Quantum Max Cut on a 4-regular graph with 11 vertices and 22 edges

On 11 qubits, hᵢⱼ = (1 − SWAPᵢⱼ)/2 projects on a singlet. Bound the top eigenvalue λ of Σ hᵢⱼ over the 22 edges 1–2, 1–3, 1–5, 1–7, 2–3, 2–6, 2–10, 3–4, 3–11, 4–5, 4–7, 4–9, 5–6, 5–8, 6–7, 6–10, 7–8, 8–9, 8–11, 9–10, 9–11, 10–11.

Bounds are rounded outwards (lower ones down, upper ones up). Percentages come from the printed bounds, and the share of λ that the matching achieves is rounded down.

Any state's score bounds λ from below. A maximum cut, {1,4,6,8,10,11} | {2,3,5,7,9}, misses 2–3, 6–10, 8–11, 10–11, and scores 18/2 as a product state. Singlets on the matching 2–10, 3–11, 4–9, 5–8, 6–7 leave 1/4 on the other edges, and score 5 + 17/4 = 9.25.

From above, a star of d edges has Σh ≤ (d+1)/2, so the positive parts of 2⟨h⟩ − 1 form a fractional matching. Its dual, yᵢ + yⱼ ≥ 1 with y = 1/2 on every vertex, gives λ ≤ (22 + 5.5)/2 = 13.75.

Squares of Hermitian operators are nonnegative, and expand by h² = h and {hᵢⱼ, hᵢₖ} = (hᵢⱼ + hᵢₖ − hⱼₖ)/2. Images are under (5 7).
  (3 − 2(h₃,₄ + h₃,₁₁))² = 9 − 6(h₃,₄ + h₃,₁₁) − 2h₄,₁₁, weight 4
  (3 − 2h₃,₄ − (h₄,₅ + h₄,₇ + h₄,₉))² = 9 − 5h₃,₄ − 3(h₄,₅ + h₄,₇ + h₄,₉) − (h₃,₅ + h₃,₇ + h₃,₉) − 0.5(h₅,₇ + h₅,₉ + h₇,₉), weight 13
  (8 − 4(h₁,₅ + h₅,₆) − 2h₄,₅ − 3h₅,₈)² = 64 − 30(h₁,₅ + h₅,₆) − 17h₄,₅ − 24h₅,₈ − 4(h₁,₄ + h₄,₆) − 8h₁,₆ − 6(h₁,₈ + h₆,₈) − 3h₄,₈, weight 3, 2 images
  (5 − 2(h₅,₈ + h₇,₈ + h₈,₉ + h₈,₁₁))² = 25 − 10(h₅,₈ + h₇,₈ + h₈,₉ + h₈,₁₁) − 2(h₅,₇ + h₅,₉ + h₅,₁₁ + h₇,₉ + h₇,₁₁ + h₉,₁₁), weight 2
  (2 − (h₄,₉ + h₈,₉ + h₉,₁₀))² = 4 − 2(h₄,₉ + h₈,₉ + h₉,₁₀) − 0.5(h₄,₈ + h₄,₁₀ + h₈,₁₀), weight 6
  (6 − 2(h₄,₉ + h₉,₁₁) − 3(h₈,₉ + h₉,₁₀))² = 36 − 12(h₄,₉ + h₉,₁₁) − 16.5(h₈,₉ + h₉,₁₀) − 3(h₄,₈ + h₄,₁₀ + h₈,₁₁ + h₁₀,₁₁) − 2h₄,₁₁ − 4.5h₈,₁₀, weight 3
  (4 − 2(h₃,₁₁ + h₈,₁₁ + h₁₀,₁₁) − h₉,₁₁)² = 16 − 7(h₃,₁₁ + h₈,₁₁ + h₁₀,₁₁) − 4h₉,₁₁ − 2(h₃,₈ + h₃,₁₀ + h₈,₁₀) − (h₃,₉ + h₈,₉ + h₉,₁₀), weight 9
  (3 − 2(h₁,₂ + h₁,₃ + h₂,₃))² = 9 − 6(h₁,₂ + h₁,₃ + h₂,₃), weight 15
  (3 − 2(h₂,₆ + h₂,₁₀ + h₆,₁₀))² = 9 − 6(h₂,₆ + h₂,₁₀ + h₆,₁₀), weight 15
  (3 − 2(h₉,₁₀ + h₉,₁₁ + h₁₀,₁₁))² = 9 − 6(h₉,₁₀ + h₉,₁₁ + h₁₀,₁₁), weight 3
The weighted sum is ≥ 0, with constant 4×9 + 13×9 + 2×3×64 + 2×25 + 6×4 + 3×36 + 9×16 + 15×9 + 15×9 + 3×9 = 1160. Dropping non-edges, each coefficient of −h should reach 90:
  1–2: 15×6 = 90
  1–3: 15×6 = 90
  1–5, 1–7: 3×30 = 90
  2–3: 15×6 = 90
  2–6: 15×6 = 90
  2–10: 15×6 = 90
  3–4: 4×6 + 13×5 = 89, short by 1
  3–11: 4×6 + 9×7 = 87, short by 3
  4–5, 4–7: 13×3 + 3×17 = 90
  4–9: 13×3 + 6×2 + 3×12 = 87, short by 3
  5–6, 6–7: 3×30 = 90
  5–8, 7–8: 3×24 + 2×10 = 92
  6–10: 15×6 = 90
  8–9: 2×10 + 6×2 + 3×16.5 + 9×1 = 90.5
  8–11: 2×10 + 3×3 + 9×7 = 92
  9–10: 6×2 + 3×16.5 + 9×1 + 3×6 = 88.5, short by 1.5
  9–11: 2×2 + 3×12 + 9×4 + 3×6 = 94
  10–11: 3×3 + 9×7 + 3×6 = 90
Since h ≤ 1, λ ≤ (1160 + 8.5)/90 < 12.9834.

Diagonalization certifies 11.7084 ≤ λ ≤ 11.7085. Measured from the lower end, the stars are 17% off and these squares 11%. At level k of a hierarchy, a semidefinite program finds the best sum of squares of degree-k polynomials in Paulis or swaps:
  Pauli level 1 (46 moments): λ ≤ 17.2695, 47% off
  swap level 1 (748 moments, 0.2 s): λ ≤ 12.1244, 3.6% off
  Pauli level 2 (748 moments, 0.5 s): λ ≤ 11.9577, 2.1% off

Uncertified ⟨h⟩ at swap level 1 (in brackets, the top eigenstate), for one edge of each symmetry class: 0.53 (0.50) on 1–2, 0.46 (0.31) on 1–3, 0.62 (0.62) on 1–5, 0.44 (0.49) on 2–3, 0.55 (0.51) on 2–6, 0.61 (0.72) on 2–10, 0.56 (0.40) on 3–4, 0.68 (0.82) on 3–11, 0.56 (0.58) on 4–5, 0.66 (0.69) on 4–9, 0.64 (0.64) on 5–6, 0.58 (0.60) on 5–8, 0.29 (0.12) on 6–10, 0.66 (0.63) on 8–9, 0.44 (0.28) on 8–11, 0.49 (0.43) on 9–10, 0.28 (0.40) on 9–11, 0.66 (0.52) on 10–11. The relaxation puts 17.822 on the 55 pairs within {1…11}, where a total spin ≥ 1/2 allows (11 − 1)(11 + 3)/8 = 17.5. That constraint alone gives 11.9816, closing 34% of the gap.

Total spin 11/2 scores 0. For each lower total spin S, the top eigenvalue, and its bound from swap level 1 with ⟨hS²⟩ = S(S+1)⟨h⟩ imposed:
  S = 9/2, irrep [10,1], dimension 11 − 1 = 10: 3.629; bound 3.646
  S = 7/2, irrep [9,2], dimension 55 − 11 = 44: 6.508; bound 6.820
  S = 5/2, irrep [8,3], dimension 165 − 55 = 110: 8.942; bound 9.277
  S = 3/2, irrep [7,4], dimension 330 − 165 = 165: 10.637; bound 10.988
  S = 1/2, irrep [6,5], dimension 462 − 330 = 132: 11.708; bound 11.979
Only S = 1/2 has a bound reaching λ.

By the printed squares alone, the matching achieves 9.25/12.9834 ≥ 71.2% of λ.